Moment hierarchy for the spin-5/2 Heisenberg model on the frustrated bilayer triangular lattice, J = (1, 1, 1)

Spins 5/2 sit on the infinite frustrated bilayer triangular lattice. Its 2D cell has two sites (A1, A2), and A1(1,0) is A1 shifted by (1,0) cells. Each cell's 13 bonds form three symmetry classes:
class 1, J₁ = 1: A1–A1(1,0), A1–A1(0,1), A1–A1(1,−1), A2–A2(1,0), A2–A2(0,1), A2–A2(1,−1) (in a layer, making separate nets)
class 2, J₂ = 1: A1–A2 (rungs, making dimers)
class 3, J₃ = 1: A1–A2(1,0), A1–A2(−1,0), A1–A2(0,1), A1–A2(0,−1), A1–A2(1,−1), A1–A2(−1,1) (diagonals between the layers, making a connected net)
H = Σ J Sᵢ·Sⱼ counts each bond once, with ħ = 1. Bound the ground-state energy per site, e.

Bounds and proved ranges are rounded outwards (lower ends down, upper ends up), and a tiny safety margin can shift even round values. Gaps and percentages come from the printed numbers.

Let c₁, c₂, c₃ be the means of ⟨S·S⟩ over each class. Then e = 3c₁ + 0.5 c₂ + 3c₃. Adding angular momenta shows −c₂ ≥ −25/4 on a bond and 6c₁ + 3c₂ + 6c₃ ≥ −105/4 on a 6-site simplex (A1, A2, A1(1,0), A1(0,1), A2(1,0), A2(0,1)). Multiplying by 1 and 0.5 and summing gives e ≥ −19.3750.

Any state bounds e from above. These repeat a unit along the given cell vectors, perhaps with commuting or disjoint gates on top, so that interval arithmetic can evaluate them on the infinite lattice.
optimized unit | repeated by | e ≤
six unentangled spins | (1,1) (1,−2) | −15.625 + 10⁻⁶
six spins with 39 commuting gates exp(−iθSᶻSᶻ), one a bond, in local axes | (1,1) (1,−2) | −16.2611
one 6-site cluster | (1,1) (1,−2) | −15.8557
one 6-site cluster joined by three 2-site gates | (1,1) (1,−2) | −15.9687

The matrix ⟨P†Q⟩ over any list of operators is positive semidefinite in every state. A ground state averaged over symmetries keeps its energy, so entries can be equated under translations and 24 point operations, and many vanish or coincide by spin symmetries and time reversal. Optimizing over the remaining entries, or moments, is a semidefinite program, whose dual certificate is verified in interval arithmetic. The list is centred on A1, with 1 included, and reach is the sum of an operator's sites' distances from the centre, in bonds. For example, with A1, A1(1,0), A2 as sites 0 to 2, the matrix's real part, summed over components, includes
P \ Q | S₀ | S₁ | S₂ | iS₀×S₁ | iS₀×S₂
S₀ | 35/4 | c₁ | c₂ | −c₁ | −c₂
S₁ | c₁ | 35/4 | c₃ | c₁ | 0
S₂ | c₂ | c₃ | 35/4 | 0 | c₂
iS₀×S₁ | −c₁ | c₁ | 0 | 1225/16 − c₁ − ⟨(S₀·S₁)²⟩ | (35/4)c₃ − Re⟨(S₀·S₁)(S₀·S₂)⟩
iS₀×S₂ | −c₂ | 0 | c₂ | (35/4)c₃ − Re⟨(S₀·S₁)(S₀·S₂)⟩ | 1225/16 − c₂ − ⟨(S₀·S₂)²⟩

rung | operators added (how many) | moments | e ≥ | relative gap to −16.2611 | uncertified c₁, c₂, c₃ | seconds
1 | Sᵢ to reach 1 (14) | 7 | −21.8751 | 35% | −4.38, 8.75, −4.38 | <0.1
2 | Sᵢ to reach 3 (74) | 31 | −21.8751 | 35% | −4.38, 8.75, −4.38 | <0.1
3 | Sᵢ·Sⱼ on bonds to reach 4 (187) | 253 | −21.8751 | 35% | −4.38, 8.75, −4.38 | 0.2
4 | Sᵢ×Sⱼ on bonds to reach 3 (127) | 488 | −16.9448 | 4.2% | −3.34, 6.25, −3.34 | 0.8
5 | rank-2 SᵢSⱼ on bonds to reach 3 (127) | 488 | −16.9441 | 4.2% | −3.34, 6.25, −3.34 | 0.9
6 | products of spins two steps apart to reach 2 (180) | 1105 | −16.6802 | 2.6% | −3.30, 6.25, −3.30 | 3
7 | Sᵢ to reach 6 (254); Sᵢ·Sⱼ on bonds to reach 6 (397); Sᵢ×Sⱼ on bonds to reach 4 (187); rank-2 SᵢSⱼ on bonds to reach 6 (397) | 3070 | −16.6336 | 2.3% | −3.29, 6.25, −3.29 | 58
Rank 2 is the symmetric traceless part of the tensor product, and pairs two steps apart get all three products. The levels of a bond require −c₂ ≥ −6.25, but rungs 1, 2 and 3 have −8.75, −8.75 and −8.75. Rung 4 has −6.25. Here and below, a list inherits the bound of any list that it contains, where that is higher than its own solve gave.

Starting from rung 6's −16.6802, each group of operators is either dropped or extended by one shell, and the extensions' gains were used to choose rung 7:
operators | e ≥ if dropped | next reach (how many) | moments | e ≥ if extended
Sᵢ | −20.0341 | 4 (122) | 1123 | −16.6505
Sᵢ·Sⱼ on bonds | −16.8190 | 5 (307) | 1409 | −16.6802
Sᵢ×Sⱼ on bonds | −16.8194 | 4 (187) | 1418 | −16.6799
rank-2 SᵢSⱼ on bonds | −16.6802 | 4 (187) | 1418 | −16.6802
products of spins two steps apart | −16.9441 | 3 (540) | 1893 | −16.6784
Dropping Sᵢ costs most, 3.3539 or 800% of that rung's gap. Of the extensions that were run, that of Sᵢ gains most, 0.0297 or 7.1% of that rung's gap. Adding Sᵢ×Sⱼ on bonds gained 4.9303 at first, but only 0.1392 of that is lost by dropping them now.

Rung 7 raises the −19.3750 worked out above to −16.6336, with a separate certificate that isn't printed. So −16.6336 ≤ e ≤ −16.2611, which is 0.6361 to 1.0086 below the unentangled state's −15.625. Minimizing and maximizing a mean under rung 6 and e ≤ −16.2611 bounds it too.
symmetry-averaged mean | rung 7, uncertified | best trial state | proved range
c₁ | −3.293 | −3.231 | −3.454 to −2.849
c₂ | 6.250 | 6.249 | ≥ 5.738
c₃ | −3.293 | −3.231 | −3.540 to −2.934
S·S on A1–A1(1,1) (2 steps) | 5.988 | not run | 5.165 to 6.245
S·S on A1–A1(2,0) (2 steps) | −2.883 | not run | −3.311 to −1.866
S·S on A1–A1(2,1) (3 steps) | −3.004 | not run | −3.373 to −2.364
S·S on A1–A2(2,1) (3 steps) | −3.004 | not run | not run
S·S on A1–A1(2,2) (4 steps) | 5.913 | not run | not run

At other values of J₂, rung 6 and a state with commuting gates, its repeating unit and angles chosen afresh for each row, give these bounds, beside the rung's uncertified means:
J₂ | e ≥ | e ≤ | relative gap | c₁ | c₂ | c₃ | S·S on A1–A1(1,1)
0.25 | −19.0242 | −18.6046 | 2.3% | −3.30 | 6.25 | −3.30 | 6.00
0.5 | −18.2428 | −17.8234 | 2.4% | −3.30 | 6.25 | −3.30 | 6.00
0.75 | −17.4615 | −17.0422 | 2.5% | −3.30 | 6.25 | −3.30 | 6.00
1.25 | −15.8989 | −15.4799 | 2.7% | −3.30 | 6.25 | −3.30 | 6.00
1.5 | −15.1177 | −14.6987 | 2.9% | −3.30 | 6.25 | −3.30 | 6.00
2 | −13.5552 | −13.1364 | 3.2% | −3.30 | 6.25 | −3.30 | 6.00